Ground-state phase diagram of the 3-state Potts model on the kagome lattice

The infinite kagome lattice consists of the integer points (x, y) with x and y not both even, with metric R² = x² + xy + y². Each site has one of 3 colours s, and H = Σ J δ(sᵢ, sⱼ), counting each pair once, with couplings labelled by symmetry class.

class | R² | example | pairs per site
1 | 1 | (1,0) to (0,1) | 2
2 | 3 | (−1,0) to (0,1) | 2
3 | 4 | (0,1) to (2,1), a site at its midpoint | 2

Bound the ground-state energy per site, E₀, for all real J₁, J₂ and J₃.

With spatial averages P = ⟨δ(sᵢ, sⱼ)⟩, the energy per site is E = 2J₁P₁ + 2J₂P₂ + 2J₃P₃. An inequality that holds in every state of a small cluster can be averaged over all the cluster's symmetry images. That makes it a linear constraint on these moments in any configuration, periodic or not. Below, a, b, c, … are the values on a cluster's sites, in order, and brackets give the classes of their pairs.

On the straight row a (0,1), b (1,1), c (2,1) [ab, bc in class 1; ac in 3], weights 1, −1, 1 give ⟨Σ N²⟩ = 3 − 4P₁ + 2P₃ ≥ 1, or L₁ = 1 − 2P₁ + P₃ ≥ 0. Here N is the total weight of the sites of one colour, and 3 integers with a given sum have the least Σ N² when as equal as possible.
On the triangle a (1,0), b (−1,1), c (0,1) [ac, bc in 1; ab in 2], weights 1, 1, −1 give ⟨Σ N²⟩ = 3 − 4P₁ + 2P₂ ≥ 1, or L₂ = 1 − 2P₁ + P₂ ≥ 0.
On (1,0), (0,1), (2,1) [ab in 1; ac in 2; bc in 3], weights −1, 1, 1 give ⟨Σ N²⟩ = 3 − 2P₁ − 2P₂ + 2P₃ ≥ 1, or L₃ = 1 − P₁ − P₂ + P₃ ≥ 0.
On the sites of L₃, weights 1, −1, 1 give ⟨Σ N²⟩ = 3 − 2P₁ + 2P₂ − 2P₃ ≥ 1, or L₄ = 1 − P₁ + P₂ − P₃ ≥ 0.
On the sites of L₃, weights 1, 1, −1 give ⟨Σ N²⟩ = 3 + 2P₁ − 2P₂ − 2P₃ ≥ 1, or L₅ = 1 + P₁ − P₂ − P₃ ≥ 0.
On the rectangle a (1,0), b (0,1), c (2,1), d (1,2) [ab, cd in 1; ac, bd in 2; ad, bc in 3], unit weights give ⟨Σ N²⟩ = 4 + 4P₁ + 4P₂ + 4P₃ ≥ 4+1+1, or L₆ = −1 + 2P₁ + 2P₂ + 2P₃ ≥ 0.
On a (1,0), b (0,1), c (1,1), d (2,1), e (1,2) [ab, ac, bc, cd, ce, de in 1; ad, be in 2; ae, bd in 3], unit weights give ⟨Σ N²⟩ = 5 + 12P₁ + 4P₂ + 4P₃ ≥ 4+4+1, or L₇ = −1 + 3P₁ + P₂ + P₃ ≥ 0.
On a (1,−2), b (−1,−1), c (0,−1), d (1,−1), e (2,−1), f (−1,0), g (1,0), k (−2,1), l (−1,1), m (0,1), o (1,1), p (−1,2), with [ab] for δ(a, b), add these lines, whose means follow the arrows:
  −([cd] + [cf] + [dg] + [fl] + [gm] + [lm]) − 2([ac] + [ad] + [bc] + [bf] + [de] + [eg] + [fk] + [go] + [kl] + [lp] + [mo] + [mp]) → −30P₁
  3([ab] + [ae] + [bk] + [eo] + [kp] + [op]) + 2([cg] + [cl] + [df] + [dm] + [fm] + [gl]) → 30P₂
  −([af] + [ag] + [bd] + [bl] + [ce] + [ck] + [do] + [em] + [fp] + [gp] + [km] + [lo]) → −12P₃
Over 3¹² states the least sum is −18, so L₈ = 3 − 5P₁ + 5P₂ − 2P₃ ≥ 0.

These, with the obvious P₂ ≥ 0 and P₃ ≥ 0, enclose a polytope with 10 vertices. As E is linear, its least value at a vertex bounds E₀ from below.

vertex | k with Lₖ = 0 | P₁ | P₂ | P₃ | E
I | 1, 2, 3, 4, 5 | 1 | 1 | 1 | 2J₁ + 2J₂ + 2J₃
II | 4, 5, 7 | 0 | 0 | 1 | 2J₃
III | 2, 4, 8 | 2/3 | 1/3 | 2/3 | (4J₁ + 2J₂ + 4J₃)/3
IV | 4, 8 | 1/3 | 0 | 2/3 | (2J₁ + 4J₃)/3
V | 1, 2, 6 | 1/2 | 0 | 0 | J₁
VI | 3, 5, 7 | 0 | 1 | 0 | 2J₂
VII | 1, 3 | 1/2 | 1/2 | 0 | J₁ + J₂
VIII | 6, 7 | 1/4 | 1/4 | 0 | (J₁ + J₂)/2
IX | 2, 8 | 1/2 | 0 | 1/4 | (2J₁ + J₃)/2
X | 6, 7 | 1/4 | 0 | 1/4 | (J₁ + J₃)/2

Periodic structures realize these:
I: colour 1 everywhere.
II: colour 1 at (1,0); colour 2 at (0,1); otherwise colour 3, with periods (2,0), (0,2) (3-site cell).
III: colour 1 where y ≡ 1 mod 4; otherwise colour 2 (6-site cell).
IV: colour 1 where y ≡ 1 mod 4; colour 2 for 3; otherwise colour 3 (6-site cell).
V: colour 1 at (1,0), (0,1), (1,1); colour 2 at (1,2), (0,3), (1,3); otherwise colour 3, with periods (2,2), (−2,4) (9-site √3×√3 cell).
VI: colour 1 where x − y ≡ 0 mod 3; colour 2 for 2; otherwise colour 3 (9-site √3×√3 cell).
VII: colour 1 at (1,0), (3,0), (0,1), (3,1), (0,3), (1,3); otherwise colour 2, with periods (4,0), (0,4) (12-site 2×2 cell).
VIII: colour 1 at (1,0), (3,0), (3,1), (1,3); colour 2 at (0,1), (1,1), (0,3), (3,3); otherwise colour 3, with periods (4,0), (0,4) (12-site 2×2 cell).

No structure was found for IX or X, so the bounds do not meet everywhere. At J₁ = 2, J₂ = 2, J₃ = 1, for example, X and II give 3/2 ≤ E₀ ≤ 2, a gap of 6.3% of the range of the realized vertices' energies, 2 to 10. A structure found away from the vertices narrows this gap. A realized vertex is a ground state wherever no adjacent vertex (in brackets) is lower, for example:
II: J₁ + J₂ ≥ 0 (I), J₁ ≥ J₃ (IV), J₂ ≥ J₃ (VI), J₁ ≥ 3J₃ (X).
III: J₁ + 2J₂ + J₃ ≥ 0 (I), J₁ + J₂ ≤ 0 (IV), 2J₁ + 4J₂ + 5J₃ ≤ 0 (IX).
IV: J₃ ≥ J₁ (II), J₁ + J₂ ≥ 0 (III), 2J₁ ≥ 5J₃ (IX).
V: J₁ + 2J₂ + 2J₃ ≥ 0 (I), J₂ ≥ 0 (VII), J₂ ≥ J₁ (VIII), J₃ ≥ 0 (IX), J₃ ≥ J₁ (X).
VI: J₁ + J₃ ≥ 0 (I), J₃ ≥ J₂ (II), J₁ ≥ J₂ (VII), J₁ ≥ 3J₂ (VIII).
VII: J₁ + J₂ + 2J₃ ≥ 0 (I), J₂ ≤ 0 (V), J₂ ≥ J₁ (VI).
VIII: J₁ ≥ J₂ (V), 3J₂ ≥ J₁ (VI), J₃ ≥ J₂ (X).

The last table starts from the box in which each moment has its own range, and admits the Lₖ by cluster size. It counts the region's vertices and those that a structure realizes. The searches whose results were kept took 0.3 s.

inequalities | vertices | realized | relative volume
none | 8 | 3 | 2.80
up to 3 sites | 7 | 5 | 1.17
up to 4 sites | 8 | 5 | 1.11
up to 5 sites | 8 | 6 | 1.01
up to 12 sites | 10 | 8 | 1.00